Squares of differential operators for a quartic dispersion

(a) On the line, with p = −i d/dx, let H = p⁴ + px²p − (1/2)p² + 3x². Enclose E₀, the infimum of ⟨H⟩.
(b) As in (a), with H = p⁴ + px²p − 3p² + 3x².
(c) As in (a), with H = p⁴ + px²p − 6p² + 3x².

Bounds are rounded outwards (lower ones down, upper ones up). Gaps and percentages come from the rounded numbers as printed.

(a) H is real, so take ψ real. Products are reduced by parts: ∫fψψ′ = −½∫f′ψ², ∫fψ′ψ″ = −½∫f′ψ′² and ∫fψψ″ = ∫(½f″ψ² − fψ′²).

The squares
  ‖ψ″ + (4/5)ψ‖² = ⟨p⁴ − (8/5)p² + 16/25⟩
  ‖xψ′‖² = ⟨px²p⟩
  (11/10)‖ψ′ + (18/11)xψ‖² = ⟨(11/10)p² + (162/55)x² − 9/5⟩
  (3/55)‖xψ‖² = ⟨(3/55)x²⟩
add up to ⟨H − 29/25⟩, so E₀ ≥ 29/25 = 1.16.

Mixing xψ′ into the squares does better:
  ‖ψ″ + xψ′ + (5/4)ψ‖² = ⟨p⁴ + px²p − (7/2)p² + 5/16⟩
  3‖ψ′ + xψ‖² = ⟨3p² + 3x² − 3⟩
These add up to ⟨H − 43/16⟩, so E₀ ≥ 43/16 > 2.687.

The state e^(−x²/2) has ⟨p⁴⟩ = 3/4, ⟨px²p⟩ = 3/4, ⟨p²⟩ = 1/2 and ⟨x²⟩ = 1/2, so E₀ ≤ 3/4 + 3/4 − 1/4 + 3/2 = 11/4 = 2.75.

So 2.687 ≤ E₀ ≤ 2.750, a gap of 2.7% of the height above the least value of H's Weyl symbol (2.30). Numerically (uncertified) E₀ ≈ 2.7423. On the same scale the lower bounds 1.160 and 2.687 miss it by 69% and 2.4%, and the upper by 0.33%.

(b) The squares
  ‖ψ″ + (5/3)ψ‖² = ⟨p⁴ − (10/3)p² + 25/9⟩
  ‖xψ′‖² = ⟨px²p⟩
  (1/3)‖ψ′ + 3xψ‖² = ⟨(1/3)p² + 3x² − 1⟩
add up to ⟨H + 16/9⟩, so E₀ ≥ −16/9 > −1.778.

Mixing xψ′ into the squares does better:
  ‖ψ″ + xψ′ + (3/2)ψ‖² = ⟨p⁴ + px²p − 4p² + 3/4⟩
  ‖ψ′ + (5/3)xψ‖² = ⟨p² + (25/9)x² − 5/3⟩
  (2/9)‖xψ‖² = ⟨(2/9)x²⟩
These add up to ⟨H − 11/12⟩, so E₀ ≥ 11/12 > 0.916.

The state e^(−3x²/4) has ⟨p⁴⟩ = 27/16, ⟨px²p⟩ = 3/4, ⟨p²⟩ = 3/4 and ⟨x²⟩ = 1/3, so E₀ ≤ 27/16 + 3/4 − 9/4 + 1 = 19/16 < 1.188.

So 0.916 ≤ E₀ ≤ 1.188, a gap of 9.4% of the height above the least value of H's Weyl symbol (2.88). Numerically (uncertified) E₀ ≈ 1.1338. On the same scale the lower bounds −1.778 and 0.916 miss it by 101% and 7.6%, and the upper by 1.9%.

(c) The squares
  ‖ψ″ + (37/12)ψ‖² = ⟨p⁴ − (37/6)p² + 1369/144⟩
  ‖xψ′‖² = ⟨px²p⟩
  (1/6)‖ψ′ + (7/2)xψ‖² = ⟨(1/6)p² + (49/24)x² − 7/12⟩
  (23/24)‖xψ‖² = ⟨(23/24)x²⟩
add up to ⟨H + 1285/144⟩, so E₀ ≥ −1285/144 > −8.93.

Mixing xψ′ into the squares does better:
  ‖ψ″ + xψ′ + (8/3)ψ‖² = ⟨p⁴ + px²p − (19/3)p² + 40/9⟩
  (1/3)‖ψ′ + 3xψ‖² = ⟨(1/3)p² + 3x² − 1⟩
These add up to ⟨H + 31/9⟩, so E₀ ≥ −31/9 > −3.45.

The state e^(−x²) has ⟨p⁴⟩ = 3, ⟨px²p⟩ = 3/4, ⟨p²⟩ = 1 and ⟨x²⟩ = 1/4, so E₀ ≤ 3 + 3/4 − 6 + 3/4 = −3/2 = −1.5.

The state (1 − 3x²/5)e^(−3x²/5) has ⟨p⁴⟩ = 1593/275, ⟨px²p⟩ = 57/44, ⟨p²⟩ = 93/55 and ⟨x²⟩ = 35/132, so E₀ ≤ 1593/275 + 57/44 − 558/55 + 35/44 = −622/275 < −2.26.

So −3.45 ≤ E₀ ≤ −2.26, a gap of 19% of the height above the least value of H's Weyl symbol (6.22). Numerically (uncertified) E₀ ≈ −2.284. On the same scale the lower bounds −8.93 and −3.45 miss it by 107% and 19%, and the upper bounds −1.50 and −2.26 by 13% and 0.39%.